Casimir bounds for spins 1/2 on a butterfly with four outer sites

All 8 sites have spin s = 1/2. H = Σ J Sᵢ·Sⱼ over 13 bonds:
J = 4 on 1–2, 3–5, 3–7, 4–6, 4–8
J = 1 on 1–3, 1–4, 2–3, 2–4
J = −1 on 1–5, 1–6, 2–7, 2–8
Bound E₀, the lowest of its 256 energies, by splitting H into solvable pieces.

Bounds are rounded outwards (lower ones down, upper ones up). Gaps, the slack and its shares come from the printed numbers.

If H is a sum of pieces, E₀ is at least the sum of their lowest eigenvalues. S(A) sums the spins on the sites A, so S(A)² = Σ s(s+1) + 2Σ Sᵢ·Sⱼ. Two such spins of sizes a and b, coupled to c (written a ⊗ b → c), have S(A)·S(B) = [c(c+1) − a(a+1) − b(b+1)]/2. Images are under the 4 symmetries generated by (3 4)(5 6)(7 8) and (1 2)(5 7)(6 8).

Minimizing each bond, E₀ ≥ −5×4×(1/2)×(1/2 + 1) − 4×(1/2)×(1/2 + 1) − 4×(1/2)×(1/2) = −19. That would need S₃·S(1,2,5,7) = −4×0.75 = −3, below its minimum −1.5.

A star is a site with some of its neighbours. A linear program shares the couplings among stars:
  S₁·S(2,3) ≥ −(1/2)×(1 + 1) = −1; likewise S₁·S(2,4), S₂·S(1,3) and S₂·S(1,4)
  4 S₃·S(5,7) ≥ −4×(1/2)×(1 + 1) = −4; likewise S₄·S(6,8)
  −S₁·S₅ ≥ −(1/2)×(1/2) = −0.25; likewise S₁·S₆, S₂·S₇ and S₂·S₈
Pairs in several pieces get their full J: 4×1 = 4 on 1–2 (and pairs equivalent by symmetry). So E₀ ≥ −4×1 − 2×4 − 4×0.25 = −13. No weights do better: ⟨Sᵢ·Sⱼ⟩ = −0.75 on 1–2; −0.25 on 1–3, 1–4, 2–3, 2–4; 0.25 on 1–5, 1–6, 2–7, 2–8; −0.5 on 3–5, 3–7, 4–6, 4–8 obeys all such inequalities at this energy. But it makes S(1,2,3)² = 2.25 + 2×(−0.75 − 2×0.25) = −0.25, below its minimum 0.75.

Adding triangles:
  0.5 S(1,2,3)² ≥ 0.5×(1/2)×(3/2) = 0.375; likewise S(1,2,4)²
  4 S₃·S(5,7) ≥ −4×(1/2)×(1 + 1) = −4; likewise S₄·S(6,8)
  2 S₁·S₂ ≥ −2×(1/2)×(1/2 + 1) = −1.5
  −S₁·S₅ ≥ −(1/2)×(1/2) = −0.25; likewise S₁·S₆, S₂·S₇ and S₂·S₈
Pairs in several pieces get their full J: 2 + 2×1 = 4 on 1–2 (and pairs equivalent by symmetry). Subtract the squares' s(s+1) terms, 3×0.75 = 2.25. So E₀ ≥ 2×0.375 − 2×4 − 1.5 − 4×0.25 − 2.25 = −12. Bicliques such as S(1,2)·S(3,4) gain nothing.

S(A)², S(B)² and S(A)·S(B) commute, so mixed pieces are solvable too, bonded or not:
  −(7/9) S(1,2)·S(3,5,7) + (7/36) S(1,2)² + (10/9) S(3,5,7)² is least at 1 ⊗ 1/2 → 3/2: −(7/9)×(1/2) + (7/36)×2 + (10/9)×(3/4) = 5/6 [2 images]
  (16/9) S₃·S(1,2,5,7) + (2/9) S(1,2,5,7)² is least at 1/2 ⊗ 2 → 3/2: (16/9)×(−3/2) + (2/9)×6 = −4/3 [2 images]
  −(2/3) S₅·S(1,7) + (1/6) S(1,7)² is least at 1/2 ⊗ 1 → 3/2: −(2/3)×(1/2) + (1/6)×2 = 0 [4 images]
  (7/3) S₁·S₂ ≥ −(7/3)×(1/2)×(1/2 + 1) = −7/4
  −(4/3) S₅·S₇ ≥ −(4/3)×(1/2)×(1/2) = −1/3; likewise S₆·S₈
Pairs in several pieces get their full J: 7/3 + 2×4/9 + 2×7/18 = 4 on 1–2; 16/9 − 7/9 = 1 on 1–3; 4/9 − 2/3 − 7/9 = −1 on 1–5; 4/9 + 1/3 − 7/9 = 0 on 1–7; 20/9 + 16/9 = 4 on 3–5; 20/9 + 4/9 − 2×2/3 − 4/3 = 0 on 5–7 (and pairs equivalent by symmetry). Subtract the squares' s(s+1) terms, (95/9)×(3/4) = 95/12. So E₀ ≥ 2×5/6 − 2×4/3 − 7/4 − 2×1/3 − 95/12 = −34/3.

Any state's mean energy bounds E₀ from above. A collinear state with 3, 4 down frustrates 1–2 and gives −4×1 − 8×0.25 + 1 = −5. In a coupled state Sᵢ acts as gᵢS(A) (projection theorem), with g = 1 at first. Joining A to B adds the energy K times the product S(A)·S(B), where K = Σ J gᵢgⱼ over the bonds between them:
  Align S(5,7) to 1: g = 1/2.
  Align S(6,8) to 1: g = 1/2.
  S₃ with S(5,7), 1/2 ⊗ 1 → 1/2: product (0.75 − 0.75 − 2)/2 = −1, K = 2×4×(1/2) = 4, energy −4; g scales by (0.75 − 1)/0.75 = −1/3 and 4/3.
  S₁ with S₂, 1/2 ⊗ 1/2 → 0: product (0 − 0.75 − 0.75)/2 = −0.75, K = 4, energy −3.
  S₄ with S(6,8), 1/2 ⊗ 1 → 1/2: product (0.75 − 0.75 − 2)/2 = −1, K = 2×4×(1/2) = 4, energy −4; g scales by (0.75 − 1)/0.75 = −1/3 and 4/3.
  S(3,5,7) with S(4,6,8), 1/2 ⊗ 1/2 → 0: product (0 − 0.75 − 0.75)/2 = −0.75, K = 0, energy 0.
So E₀ ≤ −2×4 − 3 = −11, with S = 0.

method | certified E₀ | relative gap to −11.0754
13 bonds | ≥ −19.000 | 72%
+ 78 stars | ≥ −13.000 | 17%
+ 6 triangles | ≥ −12.000 | 8.3%
+ 5 bicliques | ≥ −12.000 | 8.3%
11 pieces as above | ≥ −11.334 | 2.3%
SDP, ⟨O†O⟩ ≥ 0 for O linear in the spins (10 moments, <0.1 s) | ≥ −16.754 | 51%
SDP, O quadratic (73 moments, <0.1 s) | ≥ −11.0774 | 0.018%
collinear | ≤ −5.000 | 55%
coupled | ≤ −11.000 | 0.68%
diagonalization (blocks ≤ 28, <0.1 s) | −11.0755 to −11.0754 | 0

Uncertified ⟨Sᵢ·Sⱼ⟩, averaged over images, in the ground state (coupled state in brackets): −0.739 (−0.750) on 1–2, −0.004 (0.000) on 1–3, 0.038 (0.000) on 1–5, −0.497 (−0.500) on 3–5. The last split's slack, −11.0754 + 11.334 = 0.2586, divides among its pieces by how far their means in that state (from unrounded correlations) exceed their minima:
piece | mean | minimum | share with images
−(2/3) S₅·S(1,7) + (1/6) S(1,7)² | 0.0495 | 0 | 77%
(7/3) S₁·S₂ | −1.723 | −1.75 | 10%
−(4/3) S₅·S₇ | −0.3257 | −1/3 | 6%
−(7/9) S(1,2)·S(3,5,7) + (7/36) S(1,2)² + (10/9) S(3,5,7)² | 0.8406 | 5/6 | 6%
(16/9) S₃·S(1,2,5,7) + (2/9) S(1,2,5,7)² | −1.3316 | −4/3 | 1%

Diagonalization finds S = 1 for the ground state, not the coupled state's 0. It puts other total spins, led by 0, above −11.0628, so at least 0.0126 higher.